Closed-walk bounds for the Γ-matrix Kitaev model on the pendant-spin hexaboride net, K = (3, 1, 3)

Eight-level systems, each with seven anticommuting Hermitian matrices Γ that square to 1, sit on the infinite hexaboride net with one extra site hanging from every site. Its 3D cell has twelve sites (A1 to A6, B1 to B6), and A5(1,0,0) is A5 shifted by (1,0,0) cells. Each cell's 21 bonds form three symmetry classes:
class 1, K₁ = 3: A1–A2, A1–A3, A1–A4, A1–A6, A2–A3, A2–A4, A2–A5, A3–A5, A3–A6, A4–A5, A4–A6, A5–A6 (making octahedra)
class 2, K₂ = 1: A1–A5(1,0,0), A2–A6(0,−1,0), A3–A4(0,0,−1) (making dimers)
class 3, K₃ = 3: A1–B1, A2–B2, A3–B6, A4–B5, A5–B4, A6–B3 (to the pendant sites, making dimers)
A site uses a different Γ for each of its bonds in H = Σ K ΓᵢΓⱼ. Bound the ground-state energy per site, e, without assuming a flux sector.

Bounds are rounded outwards (lower ones down, upper ones up). Gaps come from the printed bounds.

Kitaev's mapping turns H into free Majorana fermions with conserved bond signs uᵢⱼ = −uⱼᵢ = ±1. For the best signs, e = −⟨|ε|⟩/2, averaged over the eigenvalues ε of Mᵢⱼ = iKuᵢⱼ. Row sums show |ε| ≤ 16. The moments μₙ = ⟨εⁿ⟩ count closed walks, and odd loops cancel against their reverses. Let w₁, w₂, w₃, w₄ be the mean product of iu around these loops, from −1 (π flux) to 1:
w₁: A1–A2–A3–A6, twelve squares a cell
w₂: A1–A2–A5–A6, three squares a cell
w₃: A1–A4–A5–A2–A3–A6, twelve hexagons a cell
w₄: A1–A2–A3–A5–A6–A4, four hexagons a cell
With ΣK² = 46 at A1 and 9 at B1,
  μ₂ = 55/2
  μ₄ = 3907/2 + 648w₁ + 162w₂
  μ₆ = 169925 + 135108w₁ + 35964w₂ + 8748w₃ + 2916w₄
  μ₈ = 32017519/2 + 20354976w₁ + 5683608w₂ + 2379456w₃ + 653184w₄ + 787644v
where −1 ≤ v ≤ 1 averages the 30 further loops a cell that 8 steps can trace.

Cauchy–Schwarz gives e ≥ −√μ₂/2 ≥ −2.6221. An even polynomial that touches t = |ε| from above at 3 and 9 uses more:
  124659 + 19035t² − 207t⁴ + t⁶ − 93312t = (t − 3)²(t − 9)²(171 + 24t + t²) ≥ 0.
Averaging gives 93312⟨|ε|⟩ ≤ 413672 + 972w₁ + 2430w₂ + 8748w₃ + 2916w₄, which is at most 428738, at w₁ = 1, w₂ = 1, w₃ = 1 and w₄ = 1. So e ≥ −214369/93312 > −2.2974.

For a trial sector, take u = 1 along each bond as listed, but −1 on A1–A4, A2–A5 and A4–A5, repeated in every cell. Then w₁ = −1, w₂ = 1, w₃ = 1 and w₄ = 1, and this sector has μ₄ = 2935/2 and μ₆ = 82445. Hölder's inequality gives e ≤ −√(μ₂³/μ₄)/2 ≤ −1.8822, and polynomials under |ε| of degree 8 and 32 give −1.9490 and −2.1323. An uncertified band sum is −2.1324.

Any even polynomial above |ε| on [0, 16] bounds e from below once every loop is given its worst flux. A linear program picks one of each degree, and Sturm's theorem checks it. The last two columns describe the uncertified optimum, and like the gap they use the loop relations.
degree | loop types | e ≥ | with loop relations | relative gap to −2.1323 | touches at t | w₁, w₂, w₃, w₄
2 | 0 | −2.6221 | −2.6221 | 23% | 5.2 | –
4 | 2 | −2.5802 | −2.5436 | 19% | 4.9, 16.0 | −1, 1
6 | 4 | −2.2886 | −2.2829 | 7.1% | 3.0, 8.9 | −0.63, 1, 1, 0.63
8 | 8 | −2.2797 | −2.2430 | 5.2% | 2.7, 8.6, 16.0 | −0.61, 1, 1, 0.61
10 | 28 | −2.2090 | −2.1669 | 1.6% | 2.0, 7.8, 10.2 | −0.40, −0.19, 0.40, 0.40
Two loops of type 1 merge into one of type 2, whose sign is their product. That relation requires −2w₁ − w₂ ≤ 1. Without the relations, the optimum at degree 4 has w₁ = −1 and w₂ = −1, which makes the left side 3.

The best lower bound is the table's entry for degree 10 with loop relations, from a separate polynomial that isn't printed. So −2.1669 ≤ e ≤ −2.1323. At degree 10 with the loop relations, w₁ ≥ 0.42 would force e ≥ −2.1317, so over 29% of those squares have π flux. The 0.0346 between the bounds is too wide for this energy argument to fix the sign of w₁, w₂ or w₃. Only w₁, w₂ and w₃ were tested in this way.